Partition function of an Ising spin glass on a 3×3 patch of the triangular lattice

Spins σ = ±1 on sites a to i have H = −ΣJσσ′ over 16 bonds.
J = 1: bc, be, ef
J = −1: bf, cf, ei, fi, hi
J = 2: ab, de, dg, gh
J = −2: ad, ae, dh, eh
Bound ln Z at kT = 3.

Bounds are rounded outwards (lower ones down, upper ones up), and the gaps between them come from the printed numbers.

As a trial state, keep only the tree ab, ad, bf, cf, de, eh, fi, gh. Correlations multiply along it, with t₁ = tanh(1/3) = 0.3215 and t₂ = tanh(2/3) = 0.5828, so the other bonds' J⟨σσ⟩ are: ae via d, 2t₂²; bc via f, t₁²; be via ad, −t₂³; dg via eh, −2t₂³; dh via e, 2t₂²; ef via dab, t₁t₂³; ei via dabf, t₁²t₂³; hi via edabf, −t₁²t₂⁴. Gibbs–Bogoliubov adds (t₁² + 4t₂² − 3t₂³ + t₁t₂³ + t₁²t₂³ − t₁²t₂⁴)/T to 9 ln 2 + 5 ln cosh(2/3) + 3 ln cosh(1/3), so ln Z ≥ 7.752. Retuning the tree's correlations gives 8.014, with gh moving most, to 0.16.

If a random tree contains each bond with probability ρ, then H is the mean of tree models with couplings J/ρ, and convexity bounds ln Z from above. With the two trees
ab, ad, bc, bf, dh, ei, fi, gh
ae, be, cf, de, dg, ef, eh, hi
equally likely, ln Z ≤ 9 ln 2 + 4 ln cosh(4/3) + 4 ln cosh(2/3) ≤ 9.898. Weighting all spanning trees by Π|J| makes ρ = |J| times the effective resistance: it runs from about 0.33 on be to about 0.63 on ab. The unrounded values give 9.874.

Any n sites can hold Σρ ≤ n − 1, and within that limit the best ρ evens out |J|/ρ. Taking the densest part each time, and then contracting it, gives the bonds among a, d, e, g, h, with Σ|J| = 14 for four tree bonds; then ab, be, with Σ|J| = 3 for one tree bond; then bf, ef, ei, fi, hi, with Σ|J| = 5 for two tree bonds; then bc, cf, with Σ|J| = 2 for one tree bond. So ln Z ≤ 9 ln 2 + 4 ln cosh(7/6) + ln cosh(1) + 2 ln cosh(5/6) + ln cosh(2/3) ≤ 9.771, whatever the signs.

Splitting Z by the relative signs of some spins merges them into one, which feels the sum of their fields. Each line bounds one branch's ln Z with its own best ρ, after any constant ΣJσσ′/T among the merged spins.
d = h: field −2a + 4g − i; −2/3 + 8 ln 2 + ln cosh(4/3) + 2 ln cosh(5/6) + 3 ln cosh(7/9) + ln cosh(2/3) ≤ 7.2482
d = −h: field −2a + 4e + i; 2/3 + 8 ln 2 + 2 ln cosh(4/3) + ln cosh(1) + 2 ln cosh(5/6) + ln cosh(2/3) ≤ 8.8943
d = h = e: field −4a + b + f + 4g − 2i; −2/3 + 7 ln 2 + 2 ln cosh(4/3) + ln cosh(1) + 2 ln cosh(5/6) + ln cosh(2/3) ≤ 6.868
d = h = −e: field −b − f + 4g; −2/3 + 7 ln 2 + ln cosh(4/3) + ln cosh(2/3) + 3 ln cosh(5/9) + ln cosh(1/3) ≤ 5.596
d = −h = e: field −4a + b + f; 2 + 7 ln 2 + ln cosh(4/3) + ln cosh(1) + 2 ln cosh(2/3) + ln cosh(1/3) ≤ 8.463
d = −h = −e: field −b − f + 2i; −2/3 + 7 ln 2 + 5 ln cosh(2/3) ≤ 5.223
d = h = e = b: field −2a + c + 4g − 2i; −1/3 + 6 ln 2 + ln cosh(4/3) + 2 ln cosh(2/3) + 2 ln cosh(1/2) ≤ 5.189
d = h = e = −b: field −6a − c + 2f + 4g − 2i; −1 + 6 ln 2 + ln cosh(2) + ln cosh(4/3) + 2 ln cosh(5/6) + ln cosh(2/3) ≤ 6.026
d = h = −e = b: field 2a + c − 2f + 4g; −1 + 6 ln 2 + ln cosh(4/3) + 3 ln cosh(2/3) + ln cosh(1/3) ≤ 4.544
d = h = −e = −b: field −2a − c + 4g; −1/3 + 6 ln 2 + ln cosh(4/3) + ln cosh(2/3) + 3 ln cosh(1/3) ≤ 4.905
d = −h = e = b: field −2a + c; 7/3 + 6 ln 2 + ln cosh(2/3) + 3 ln cosh(1/3) ≤ 6.864
d = −h = e = −b: field −6a − c + 2f; 5/3 + 6 ln 2 + ln cosh(2) + 2 ln cosh(2/3) + ln cosh(1/3) ≤ 7.621
d = −h = −e = b: field 2a + c − 2f + 2i; −1 + 6 ln 2 + 2 ln cosh(5/6) + 2 ln cosh(2/3) ≤ 4.201
d = −h = −e = −b: field −2a − c + 2i; −1/3 + 6 ln 2 + 2 ln cosh(2/3) + 2 ln cosh(1/2) ≤ 4.481
The table sums Z over these branches and those of further splits, giving each its own retuned tree for the lower bound. The spins are picked greedily for the upper bound, in an untimed search. Gaps are relative to ln Z − 9 ln 2, which by enumeration is 2.012.
spins merged | ln Z ≥ | ln Z ≤ | gap | time
dh | 8.133 | 9.071 | 47% | 0.08 s
dhe | 8.169 | 8.725 | 28% | 0.1 s
dheb | 8.228 | 8.288 | 3.0% | 0.1 s
dhebf | 8.249 | 8.250 | 0.050% | 0.03 s

Of eight rings of 3 bonds, abe, bef, dgh and ehi are frustrated; of eight rings of 4 bonds, abed, bcfe, beif, dehg, deih and efih are frustrated. Enumeration gives the levels −16 (×4), −14 (×6), −12 (×8), −10 (×26), … and ln Z = 8.250. Bethe's choice ρ = 1 gives 8.335, which the bounds already show to be too high. At other temperatures, without branching, ln Z is bounded as follows.
T | tree ≥ | exact | reweighted ≤
12 | 6.32 | 6.38 | 6.50
6 | 6.64 | 6.79 | 7.23
3/2 | 12.46 | 12.59 | 16.89
3/4 | 22.79 | 22.83 | 32.71